A particle on a graph of seven sites and nine bonds with two leads

A particle hops with amplitude −1 along the bonds 1–2, 2–3, 2–4, 3–4, 3–5, 3–6, 4–6, 4–7, 5–6, and along semi-infinite chains: one at site 2 and one at site 7. The graph's sites have energies ε, and the chains' sites 0. Is the bottom of the spectrum, E₀, a bound state below the band edge −2?
  (a) ε = (1, 1, 0, 0, 1, 1, 0)
  (b) ε = (0, −1, 0, 0, 0, −1, 0)
  (c) ε = (−1, 1, 1, 0, 1, 0, 1)
  (d) ε = (0, 0, 0, 0, 0, 0, 0)

Bounds are rounded outwards (lower ones down, upper ones up). Percentages come from the rounded numbers as printed.

(a) No hopping is positive, so for any positive ψ, H minus the ratios Hψ/ψ is a sum of squares. The least ratio is therefore a lower bound, even if ψ is not normalizable. Let ψ change by a factor x with each step out along a chain, where the ratio is then −x − 1/x. With x = 3/7 and ψ = (2, 6, 9, 9, 4, 6, 4), Hψ on the graph is
  2 − 6 = −4, 6 − 2 − 9 − 9 − 18/7 = −116/7, −6 − 9 − 4 − 6 = −25, −6 − 9 − 6 − 4 = −25, 4 − 9 − 6 = −11, 6 − 9 − 9 − 4 = −16, −9 − 12/7 = −75/7
The least ratio is −25/9 there and −58/21 outside, so E₀ ≥ −25/9 ≥ −2.7778.

For an upper bound, take x = 3/7 and ψ = (2, 6, 9, 9, 4, 6, 4). A chain at site i has the amplitudes ψᵢx, ψᵢx², …, which add ψᵢ²x²/(1 − x²) to the squared norm and −2ψᵢ²x/(1 − x²) to the energy. Over the chains Σψᵢ² = 52, so ⟨H⟩ = [−2(12 + 54 + 54 + 81 + 36 + 54 + 54 + 36 + 24) + 4 + 36 + 16 + 36 − 52·(21/20)]/[270 + 52·(9/40)] = −7726/2817 ≤ −2.7426. As that is below −2, the particle binds.

Hence −2.7778 ≤ E₀ ≤ −2.7426, a gap of 4.7% of the trial state's binding energy (2.7426 − 2 = 0.7426). Numerically (uncertified) E₀ ≈ −2.7452, so the lower bound has 93% of the slack.

(b) With x = 1/3 and ψ = (8, 27, 27, 25, 16, 27, 8), Hψ is
  −27, −27 − 8 − 27 − 25 − 9 = −96, −27 − 25 − 16 − 27 = −95, −27 − 27 − 27 − 8 = −89, −27 − 27 = −54, −27 − 27 − 25 − 16 = −95, −25 − 8/3 = −83/3
The least ratio is −89/25 there and −10/3 outside, so E₀ ≥ −3.56.

For an upper bound, take x = 1/3 and ψ = (2, 7, 7, 7, 4, 7, 2). Over the chains Σψᵢ² = 53, so ⟨H⟩ = [−2(14 + 49 + 49 + 49 + 28 + 49 + 49 + 14 + 28) − 49 − 49 − 53·(3/4)]/[220 + 53·(1/8)] = −6366/1813 ≤ −3.5113. As that is below −2, the particle binds.

Hence −3.56 ≤ E₀ ≤ −3.5113, a gap of 3.2% of the trial state's binding energy (3.5113 − 2 = 1.5113). Numerically E₀ ≈ −3.5150, so the lower bound has 92% of the slack.

(c) With x = 4/9 and ψ = (12, 20, 24, 29, 14, 25, 9), Hψ is
  −12 − 20 = −32, 20 − 12 − 24 − 29 − 80/9 = −485/9, 24 − 20 − 29 − 14 − 25 = −64, −20 − 24 − 25 − 9 = −78, 14 − 24 − 25 = −35, −24 − 29 − 14 = −67, 9 − 29 − 4 = −24
The least ratio is −97/36 there and −97/36 outside, so E₀ ≥ −97/36 ≥ −2.6945.

For an upper bound, take x = 1/2 and ψ = (3, 5, 6, 7, 3, 6, 2). Over the chains Σψᵢ² = 29, so ⟨H⟩ = [−2(15 + 30 + 35 + 42 + 18 + 36 + 42 + 14 + 18) − 9 + 25 + 36 + 9 + 4 − 29·(4/3)]/[168 + 29·(1/3)] = −1421/533 ≤ −2.6660. As that is below −2, the particle binds.

Hence −2.6945 ≤ E₀ ≤ −2.6660, a gap of 4.3% of the trial state's binding energy (2.666 − 2 = 0.666). Numerically E₀ ≈ −2.6705, so the lower bound has 84% of the slack.

(d) With x = 3/8 and ψ = (7, 21, 26, 25, 15, 21, 9), Hψ is
  −21, −7 − 26 − 25 − 63/8 = −527/8, −21 − 25 − 15 − 21 = −82, −21 − 26 − 21 − 9 = −77, −26 − 21 = −47, −26 − 25 − 15 = −66, −25 − 27/8 = −227/8
The least ratio is −41/13 there and −73/24 outside, so E₀ ≥ −41/13 ≥ −3.1539.

For an upper bound, take x = 1/3 and ψ = (2, 7, 9, 8, 5, 7, 3). Over the chains Σψᵢ² = 58, so ⟨H⟩ = [−2(14 + 63 + 56 + 72 + 45 + 63 + 56 + 24 + 35) − 58·(3/4)]/[281 + 58·(1/8)] = −3598/1153 ≤ −3.1205. As that is below −2, the particle binds.

Hence −3.1539 ≤ E₀ ≤ −3.1205, a gap of 3.0% of the trial state's binding energy (3.1205 − 2 = 1.1205). Numerically E₀ ≈ −3.1237, so the lower bound has 90% of the slack.